Moment bounds for a ligand-bridged pair of ions of spin 1/2 and 3/2

The cluster has five orbitals and six electrons, with model parameters in eV:
- ion A: orbital d₁ at ε = 0; U = 4
- ligand L: orbital p at ε = 0; no interaction
- ion B: orbitals d₁, d₂ and d₃ at ε = −4.8; U = 4, J = 0.8
Each atom has Σ εᵢnᵢ + U Σ nᵢ↑nᵢ↓, plus Kanamori's (U − 5J/2)nᵢnⱼ − 2J Sᵢ·Sⱼ + J(c†ᵢ↑c†ᵢ↓cⱼ↓cⱼ↑ + h.c.) for each pair of its orbitals. The hopping −t Σσ (c†ᵢσ cⱼσ + h.c.) has t = 1.5 for A(d₁)–L(p) and B(d₁)–L(p).

E(S) is this finite model's lowest energy with total spin S, measured from −9.6 eV, the rounded minimum without hopping. Do high-degree operators on single atoms or bilinears between atoms give the better lower bound?

Bounds are rounded outwards (lower ones down, upper ones up). Gaps and percentages come from the printed numbers, and those marked ≤ are rounded up.

Writing n(s) for n electrons with spin s, the interacting atoms have these lowest energies at and near their fillings:
- A: 0(0) at 0; 1(1/2) at 0; 2(0) at 4
- B: 2(0) at −6.4; 2(1) at −8; 3(1/2) at −7.2; 3(3/2) at −9.6; 4(0) at −4; 4(1) at −5.6

Without hopping, a lowest state has 1(1/2) on A, 2(0) on L and 3(3/2) on B, at −9.6. With it, numerical eigenvectors give E(0) ≤ 0.7518, E(1) ≤ −1.17158 and E(2) ≤ −0.91547. For certified lower bounds we minimize ⟨H⟩ over symmetric moments that make ⟨X†Y⟩ positive semidefinite for X and Y in one list for the whole cluster, in a state annihilated by Σnᵢ − 6, by the total Sᶻ − S and S⁺, and by operators that lead to an impossible sector. The list always has 1, c, c† and the bilinears within each atom.

One route adds the bilinears between atoms, which gives the D, Q and G conditions. The other makes each interacting atom's density matrix positive, and adds the spin-½ parts of its cubic operators c†cc and quintic ones c†c†ccc, with adjoints, in which just one orbital, a hopping one, appears an odd number of times. For example, with B's orbitals numbered in order, the commutator of c₁↑ with that atom's energy is −4.8c₁↑ + 4n₁↓c₁↑ + 1.6n₂↑c₁↑ + 2.4n₂↓c₁↑ − 0.8S⁻₂c₁↓ + 0.8c†₁↓c₂↓c₂↑ + 1.6n₃↑c₁↑ + 2.4n₃↓c₁↑ − 0.8S⁻₃c₁↓ + 0.8c†₁↓c₃↓c₃↑. Spin dressing adds Sᶻc↑ + S⁻c↓, with an ion's spin and another atom's hopping electron.

constraints | moments for each S | seconds | E(1) ≥ | E(2) ≥ | gap/|E(1)|
atomic density matrices | 97, 97 | 0.2 | −1.660 | −0.91548 | 42%
those + cubic | 125, 125 | 0.5 | −1.2024 | −0.91548 | 2.6%
those + cubic + quintic | 185, 185 | 1.1 | −1.1996 | −0.91548 | 2.4%
DQG | 119, 119 | 0.2 | −1.17159 | −0.91548 | ≤0.01%
DQG + atomic density matrices | 157, 157 | 0.5 | −1.17159 | −0.91548 | ≤0.01%
both routes | 225, 225 | 1.3 | −1.17159 | −0.91548 | ≤0.01%
both + spin dressing | 348, 348 | 1.8 | −1.17159 | −0.91548 | ≤0.01%

For the triplet, which hopping takes down to −1.17 eV, DQG ends within 0.01 meV, while the atomic route leaves 28.02 meV. The trial states put the quintet 256.11 meV above the triplet, and the table proves at least 256.1 meV. These are some uncertified optimal moments for S = 1, each rounded on its own, where a hop is Σσ (c†c + h.c.).

mean of | first row | with cubic | DQG | last row | trial state, symmetrized
electrons in A(d₁) | 1.002 | 1.111 | 1.119 | 1.119 | 1.119
electrons in L(p) | 1.671 | 1.720 | 1.730 | 1.730 | 1.730
electrons in B(d₁) | 1.089 | 1.168 | 1.151 | 1.151 | 1.151
electrons in B(d₂) | 1.119 | 1.000 | 1.000 | 1.000 | 1.000
spin squared on A | 0.748 | 0.640 | 0.634 | 0.634 | 0.634
spin squared on B | 3.099 | 3.406 | 3.441 | 3.441 | 3.441
hop A(d₁)–L(p) | 1.051 | 0.847 | 0.809 | 0.809 | 0.809
hop L(p)–B(d₁) | 0.974 | 0.787 | 0.779 | 0.779 | 0.779
spin product of A and B | −0.806 | −0.962 | −0.969 | −0.969 | −0.969

Scaling every hopping changes the comparison as follows, leaving out S = 2 (within 1 meV throughout).

S | factor | E(S) ≤ | with cubic | gap | DQG | gap
1 | 0.25 | −0.070599 | −0.07082 | 0.31% | −0.070600 | ≤0.01%
1 | 0.5 | −0.28548 | −0.2888 | 1.2% | −0.28549 | ≤0.01%
1 | 2 | −4.39396 | −4.4624 | 1.6% | −4.39397 | ≤0.01%
1 | 4 | −12.43359 | −12.4945 | 0.49% | −12.43360 | ≤0.01%